Foreseeing from small pieces where a 2-RDM bound needs help: 10 electrons in 8 orbitals of CrO₂H₂²⁻ with its Cr–O3 bond stretched to 3.10 Å

CrO₂H₂²⁻, tetrahedral at the metal, with its Cr–O3 bond stretched from 1.65 to 3.10 Å. Its heavy atoms lie in the xy plane. Bond lengths in Å: Cr–O2, Cr–H4, Cr–H5 1.65. We keep 10 electrons in 8 localized RHF/def2-SVP orbitals, and freeze the other 34. Filled in the mean field: 1 = σ(Cr–O2), 2 = σ(Cr–O3), 3 = σ(Cr–H5), 4 = p(O3), 5 = pz(O3). Empty: 6 = σ*(Cr–O3), 7 = σ*(H4–Cr–H5), 8 = σ*(Cr–O2).

H = Σ h_pq E_pq + ½ Σ (pq|rs)(E_pq E_rs − δ_qr E_ps), where E_pq = a_p†a_q + b_p†b_q, and a and b annihilate up and down electrons. Our bounds are for this finite model, defined by these rounded integrals, with h_pq = h_qp, (pq|rs) = (qp|rs) = (rs|pq) and all others zero. Repulsion integrals under 15 were replaced by their mean field. All energies are in millihartree.
h11 = −2810, h22 = −2747, h33 = −2134, h44 = −3366, h55 = −3365, h66 = −3069, h77 = −1782, h88 = −2421, h12 = −7, h13 = −26, h16 = −97, h18 = −113, h23 = 94, h24 = 1, h26 = 394, h27 = −193, h28 = 68, h35 = 2, h36 = 77, h37 = 21, h38 = 31, h67 = −102, h68 = 74, h78 = −148
(11|11) = 778, (11|22) = 316, (11|33) = 241, (11|44) = 148, (11|55) = 147, (11|66) = 263, (11|77) = 315, (11|88) = 484, (22|22) = 428, (22|33) = 260, (22|44) = 308, (22|55) = 308, (22|66) = 366, (22|77) = 305, (22|88) = 451, (33|33) = 528, (33|44) = 137, (33|55) = 137, (33|66) = 193, (33|77) = 305, (33|88) = 319, (44|44) = 766, (44|55) = 690, (44|66) = 520, (44|77) = 168, (44|88) = 164, (55|55) = 766, (55|66) = 520, (55|77) = 168, (55|88) = 164, (66|66) = 486, (66|77) = 233, (66|88) = 300, (77|77) = 312, (77|88) = 368, (88|88) = 648
(16|16) = 15, (18|18) = 100, (26|26) = 156, (27|27) = 33, (37|37) = 48, (45|45) = 38, (46|46) = 26, (56|56) = 26, (67|67) = 19, (78|78) = 15
(11|12) = 51, (11|16) = −59, (11|18) = −109, (11|23) = −22, (11|26) = 79, (11|27) = 39, (11|28) = −25, (11|37) = −26, (11|38) = −16, (11|67) = 55, (11|78) = 20, (22|18) = 72, (22|23) = −26, (22|26) = 60, (22|27) = 60, (22|28) = −18, (22|36) = −20, (22|37) = −28, (22|67) = 35, (22|68) = −15, (22|78) = 35, (33|18) = 39, (33|23) = −16, (33|26) = 70, (33|27) = 28, (33|37) = 88, (33|67) = 21, (44|12) = −30, (44|16) = 44, (44|26) = −195, (44|36) = −15, (44|67) = −36, (55|12) = −30, (55|16) = 44, (55|26) = −195, (55|36) = −15, (55|67) = −36, (66|16) = 26, (66|18) = 21, (66|26) = −100, (66|27) = 33, (66|36) = −18, (66|37) = −16, (66|78) = 16, (77|18) = 31, (77|23) = −19, (77|26) = 75, (77|27) = 36, (77|67) = 31, (77|78) = 21, (88|12) = 23, (88|16) = −18, (88|17) = 20, (88|18) = 86, (88|23) = −45, (88|26) = 166, (88|27) = 94, (88|28) = −33, (88|36) = −24, (88|37) = −37, (88|38) = −22, (88|67) = 73, (88|68) = −20, (88|78) = 57
(12|26) = 19, (16|18) = 19, (16|26) = −19, (18|26) = 45, (18|27) = 29, (18|78) = 21, (23|26) = −22, (24|46) = −15, (25|56) = −15, (26|27) = 36, (26|67) = 43, (26|78) = 20, (27|67) = 19

We want to raise a lower bound on the energy E of the lowest singlet. In a large molecule, trying every condition would be too slow. Can small pieces of it, as in the method of increments, tell us which to add? The variational 2-RDM (two-electron reduced density matrix) lower bound, or bootstrap, is a semidefinite program. Its unknowns are the one- and two-body moments (expectation values), and it minimizes ⟨H⟩ under conditions that the true state meets. The moments that it finds, the minimizer, need not be those of any state. They can be taken real, and averaged over spin rotations. We start with the sum rules ⟨N⟩ = 10, ⟨E_pq N⟩ = 10⟨E_pq⟩ and ⟨S²⟩ = 0, and with ⟨O†O⟩ ≥ 0 for every O that removes two electrons (the P condition), adds two (Q) or moves one (G). At each step we try several further conditions, and keep the cheapest that gains at least two thirds as much as the best.

For orbital 1, say, α1 = a1†a1, β1 = b1†b1, α1′ = 1 − α1, n1 = E11, m1 = 2 − n1, q1 = n1 − 1, S1 is its spin, and z1, s1 and d1 project on zero, single and double occupation. A configuration lists the number of electrons in each orbital. The upper bound comes from a truncated configuration-interaction (CI) trial state, here multireference CISD (up to two electrons moved from 22212100 or 21212200), at −15006.492. Its main configurations, with their weights rounded down, are 22212100 45.9%, 21212200 40.8%, 21212110 3.9%, 21212101 2.1%, 22212010 1.8%, 11212201 1.4%. We build several such states with the help of full CI, which is affordable here, and pick one with a small error. Full CI also guides the search, by showing how much is left to gain. Numbers are computed in floating point unless they are called proved. Proved bounds are rounded outwards. Unproved energies and gains can be off by 1 in their last digit, as we round them so that they add up. Working uses the printed numbers, an expectation value given without working uses the unrounded moments, and a 0 may be a small number rounded.

We group each empty orbital with the filled one with which it has the largest exchange integral (pq|pq), which gives {1,8}, {2,6}, {3,7}, {4} and {5}. A piece is a few of these groups, with the other orbitals frozen at their mean-field occupations. P, Q and G are exact for two electrons or two holes, so the error starts with pairs of groups. We compare them with the lowest singlet of each such piece that has two to four empty orbitals.
piece | filled orbitals | largest integral that excites both | gap
{1,2,6,8} | σ(Cr–O2) and σ(Cr–O3) | (18|26) = 45 | 2.157
{1,3,7,8} | σ(Cr–O2) and σ(Cr–H5) | none | 0.271
{2,3,6,7} | σ(Cr–O3) and σ(Cr–H5) | none | 0.279
If these errors simply added, the whole bound's would be 2.707.

Step 1. P, Q and G give −15020.592, which leaves a gap of 14.100. We show a few of the moments, rounded, in units of 10⁻³. We mostly pick ones that differ a lot from the trial state's, or that a test below depends on.
moment | meaning | trial state | minimizer
q4 | excess electrons in p(O3) | 0 | 220
q6 | excess electrons in σ*(Cr–O3) | 407 | 149
s4 | p(O3) singly occupied | 1000 | 771
m1n7 | holes in σ(Cr–O2) times electrons in σ*(H4–Cr–H5) | 3 | 48
m2q4 | holes in σ(Cr–O3) times excess electrons in p(O3) | 0 | 137
m3n7 | holes in σ(Cr–H5) times electrons in σ*(H4–Cr–H5) | 6 | 31
E62² | a pair from σ(Cr–O3) to σ*(Cr–O3) | 23 | −151
Against the trial state, the minimizer changes the terms of H that move no electrons by +52.31. Among the others, it saves most on moving a pair from σ(Cr–O3) to σ*(Cr–O3) (−27.11), then an electron from σ(Cr–O3) to σ*(Cr–O3) (−22.90).

To find the numbered tests, we scan thousands of simple inequalities at the minimizer, and pick a few that it breaks, favouring short ones with a large estimated gain.

(1) X = m2 + m5 − q4 − q6, or 6 less the electrons in σ(Cr–O3), p(O3), pz(O3) and σ*(Cr–O3), takes integer values, so X² ≥ X.
⟨X⟩ = ⟨m2 + m5 − q4 − q6⟩ = 508 + 38 − 220 − 149 = 177
⟨X²⟩ = ⟨2 + m2 + m5 + 2 z2 − s4 + 2 z5 − s6 − 2 m2q4 + 2 m2m5 − 2 m2q6 − 2 q4m5 + 2 q4q6 − 2 m5q6⟩ = 2000 + 508 + 38 + 2(42) − 771 + 2(2) − 489 − 2(137) + 2(20) − 2(341) − 2(38) + 2(−95) − 2(21) = 150
⟨½X(X − 1)⟩ = ½(150) − ½(177) = −13.5, which is impossible. The trial state gives 4.8.

(2) An odd number of electrons in σ(Cr–O2), σ(Cr–H5), σ*(H4–Cr–H5) and σ*(Cr–O2) leaves a net spin. With Y = m1 + m3 − n7 − n8 + 1 and T = S1 − S3 − S7 + S8, Y + 2Tz is odd, so its square is at least 1, and averaging over rotations gives 3Y² + 4T² ≥ 3.
⟨Y²⟩ = ⟨1 + 3 m1 + 3 m3 − n7 − n8 + 2 z1 + 2 z3 + 2 d7 + 2 d8 + 2 m1m3 − 2 m1n7 − 2 m1n8 − 2 m3n7 − 2 m3n8 + 2 n7n8⟩ = 1000 + 3(54) + 3(18) − 89 − 160 + 2(12) + 2(5) + 2(9) + 2(11) + 2(21) − 2(48) − 2(76) − 2(31) − 2(24) + 2(35) = 795
⟨T²⟩ = ⟨¾ s1 + ¾ s3 + ¾ s7 + ¾ s8 − 2 S1·S3 − 2 S1·S7 + 2 S1·S8 + 2 S3·S7 − 2 S3·S8 − 2 S7·S8⟩ = ¾(30) + ¾(7) + ¾(70) + ¾(138) − 2(2) − 2(1) + 2(−16) + 2(−2) − 2(2) − 2(4) ≈ 130
⟨3Y² + 4T² − 3⟩ = 3(795) + 4(130) − 3000 = −95, which is impossible. The trial state gives 63.

Erdahl's T2 condition is ⟨O†O + OO†⟩ ≥ 0 for any sum O of products of a creator followed by two annihilators. The three-body terms cancel. Braces limit O to some orbitals. Doublet or quartet limits O to that spin. We can ask that a few orbitals have a positive reduced density matrix, with only the electron numbers and spins that the other orbitals can complete. Its higher moments are new unknowns, shared with any other condition on those orbitals.
A condition's cost is its number of Lagrange multipliers: one for an equation or inequality, and r(r + 1)/2 for each spin block with r rows, which makes 6304 for P, Q and G. Its gain is the rise in the bound when we add it and solve again. Its gain in its piece is defined in the same way, for the piece made of its own orbitals, with the conditions kept so far that lie there.
condition | cost | gain in its piece | gain
quartet T2 on {1,2,6,8} | 300 | 1.947 | 0.182
quartet T2 on {1,3,7,8} | 300 | 0.147 | 0.000
quartet T2 on {2,3,6,7} | 300 | 0.210 | 0.292
density matrix of {1,2,6,8} | 902 | 2.157 | 3.184
density matrix of {1,3,7,8} | 902 | 0.271 | 1.432
density matrix of {2,3,6,7} | 902 | 0.279 | 1.267
We keep the density matrix of {1,2,6,8}, and the gap falls to 10.916.

Step 2. The unit is now 10⁻⁴.
moment | meaning | trial state | minimizer
q4 | excess electrons in p(O3) | 1 | 1606
s4 | p(O3) singly occupied | 9999 | 8276
m1m3 | holes in σ(Cr–O2) times holes in σ(Cr–H5) | 1 | 205
m3n8 | holes in σ(Cr–H5) times electrons in σ*(Cr–O2) | 5 | 248
E62² | a pair from σ(Cr–O3) to σ*(Cr–O3) | 230 | −957

T1 is like T2, but for products of three annihilators. The negative eigenvalues of the whole T1 matrix, over spin orbitals, add up to −2139 in those units, with most weight on products of the orbitals 167 (10%), 178 (10%), 378 (10%) and 367 (7%). Those of T2 add up to −7707, led by 2†37 (4%), 6†37 (4%), 1†38 (3%) and 4†18 (3%).

(3) This tests the amplitude for moving a pair from σ(Cr–O2) to σ*(Cr–O2) with the T2 operators u = b1†b3a8, v = b1†b3a6 and w = b8†a1b3, writing (u,v) for ⟨u†v + vu†⟩.
(u,u) = ⟨β1′β3α8 + β1β3′α8′⟩ = ⟨½ m3 − ¼ m1m3 + ¼ m1n8 − ¼ m3n8 − ⅓ S1·S3 + ⅓ S1·S8 − ⅓ S3·S8⟩ = ½(168) − ¼(205) + ¼(634) − ¼(248) − ⅓(19) + ⅓(−170) − ⅓(11) ≈ 63
(v,v) = ⟨β1′β3α6 + β1β3′α6′⟩ = ⟨¼ m1 + ¼ m3 − ¼ m1m3 + ¼ m1q6 − ¼ m3q6 − ⅓ S1·S3 + ⅓ S1·S6 − ⅓ S3·S6⟩ = ¼(488) + ¼(168) − ¼(205) + ¼(229) − ¼(−5) − ⅓(19) + ⅓(−13) − ⅓(−49) ≈ 177
(w,w) = ⟨α1β3β8′ + α1′β3′β8⟩ = ⟨1 − ½ m1 − ½ m3 − ½ n8 + ¼ m1m3 + ¼ m1n8 + ¼ m3n8 − ⅓ S1·S3 + ⅓ S1·S8 − ⅓ S3·S8⟩ = 10000 − ½(488) − ½(168) − ½(1204) + ¼(205) + ¼(634) + ¼(248) − ⅓(19) + ⅓(−170) − ⅓(11) ≈ 9275
(u,v) = ⟨a8†a6β1′ − a8†a6β3′⟩ = ⟨⅓ E86m1 − ⅓ E86m3 − ⅙ E81E16 + ⅙ E83E36⟩ = ⅓(2) − ⅓(63) − ⅙(30) + ⅙(28) ≈ −20.7
(u,w) = ⟨a8†b8†b1a1⟩ = ⟨½ E81²⟩ = ½(−1739) = −869.5
(v,w) = ⟨a6†b8†b1a1⟩ = ⟨½ E61E81⟩ = ½(−288) = −144
For O = 10u + 2v + w, (O,O) = 100(63) + 4(177) + 9275 + 40(−20.7) + 20(−869.5) + 4(−144) = −2511, which is impossible. The trial state gives 2930.

T2′ extends T2 by letting each of its two squares add its own single annihilators, on any of the same orbitals, to O.
condition | cost | gain in its piece | gain
T1 on {1,3,7,8} | 220 | 0.147 | 0.368
T1 on {2,3,6,7} | 220 | 0.210 | 0.264
quartet T2 on {1,2,6,8} | 300 | 0.000 | 0.000
quartet T2 on {1,3,7,8} | 300 | 0.147 | 0.016
T1 on {1,2,4,6,8} | 875 | 0.004 | 0.000
density matrix of {1,3,7,8} | 902 | 0.271 | 1.179
quartet T2 on {1,2,4,6,8} | 1275 | 0.005 | 0.036
T2′ on {2,3,6,7} | 2928 | 0.279 | 0.568
We keep the density matrix of {1,3,7,8}, and the gap falls to 9.737.

Step 3.
moment | meaning | trial state | minimizer
q4 | excess electrons in p(O3) | 1 | 1525
q6 | excess electrons in σ*(Cr–O3) | 4074 | 2412
s4 | p(O3) singly occupied | 9999 | 8340
E62 | an electron from σ(Cr–O3) to σ*(Cr–O3) | −5146 | −4381
E62² | a pair from σ(Cr–O3) to σ*(Cr–O3) | 230 | −885

From here on, if no candidate gains much, we also try T2′ on one or two pieces of three groups, which we pick by an estimate on the whole molecule.
condition | cost | gain in its piece | gain
T1 on {2,3,6,7} | 220 | 0.210 | 0.172
quartet T2 on {1,2,5,6,8} | 1275 | 0.000 | 0.000
T1 on {1,2,3,6,7,8} | 2695 | 2.009 | 3.356
T2′ on {1,2,6,8} | 2928 | 0.000 | 0.000
T2′ on {2,3,6,7} | 2928 | 0.279 | 0.328
We keep T1 on {1,2,3,6,7,8}, and the gap falls to 6.381.

Step 4.
moment | meaning | trial state | minimizer
q4 | excess electrons in p(O3) | 1 | 863
q6 | excess electrons in σ*(Cr–O3) | 4074 | 2906
s4 | p(O3) singly occupied | 9999 | 9070
E62 | an electron from σ(Cr–O3) to σ*(Cr–O3) | −5146 | −4824
E62² | a pair from σ(Cr–O3) to σ*(Cr–O3) | 230 | −359
Against the trial state, the minimizer changes the terms of H that move no electrons by +24.45. Among the others, it saves most on moving an electron from σ(Cr–O3) to σ*(Cr–O3) (−11.01), then a pair from σ(Cr–O3) to σ*(Cr–O3) (−9.20).

The negative eigenvalues of T1 add up to −274, led by 367 (14%), 268 (7%), 168 (7%) and 237 (7%). Those of T2 add up to −2437, led by 6†37 (6%), 5†18 (5%), 2†37 (4%) and 4†18 (4%).

condition | cost | gain in its piece | gain
T1 on {1,2,6,8} | 220 | 0.000 | 0.000
T1 on {2,3,6,7} | 220 | 0.210 | 0.000
T1 on {2,3,4,6,7} | 875 | 1.417 | 0.000
T2′ on {1,3,7,8} | 2928 | 0.000 | 0.000
T2′ on {2,3,6,7} | 2928 | 0.279 | 0.112
T2′ on {1,2,5,6,8} | 10455 | 0.000 | 0.004
T2′ on {1,3,5,7,8} | 10455 | 0.000 | 0.000
T2′ on {2,3,5,6,7} | 10455 | 2.949 | 0.121
T2′ on {1,2,3,6,7,8} | 30201 | 1.084 | 3.982
We keep T2′ on {1,2,3,6,7,8}, and the gap falls to 2.399.

At two of the four steps, a condition with the largest gain in its piece also gained most in the whole. These four additions cost 34700. Leaving out each addition in turn would lose 0.002, 0.000, 1.094 and 3.982. So the density matrix of {1,3,7,8} could now be dropped. For comparison, P, Q and G would leave 7.163 with all of T1 at a cost of 15792, or 3.099 with all of T2′ at a cost of 164856.

For the conditions that we kept, the Lagrange multipliers write H as a constant plus terms with nonnegative expectation values (a sum-of-squares certificate, too long to print). Rounding them and the trial state, checking in exact arithmetic and rounding the result outwards proves −15008.892 ≤ E ≤ −15006.492.
Evaluating the certificate in the trial state shows where the remaining gap is, rounded so as to add up: 0.033 in P, 0.379 in Q, 0.476 in G, 0.033 in the density matrix of {1,2,6,8}, 0.004 in the density matrix of {1,3,7,8}, 0.162 in T1 on {1,2,3,6,7,8} and 1.312 in T2′ on {1,2,3,6,7,8}. Full CI gives −15007.770, so 1.278 of the gap is the trial state's own error.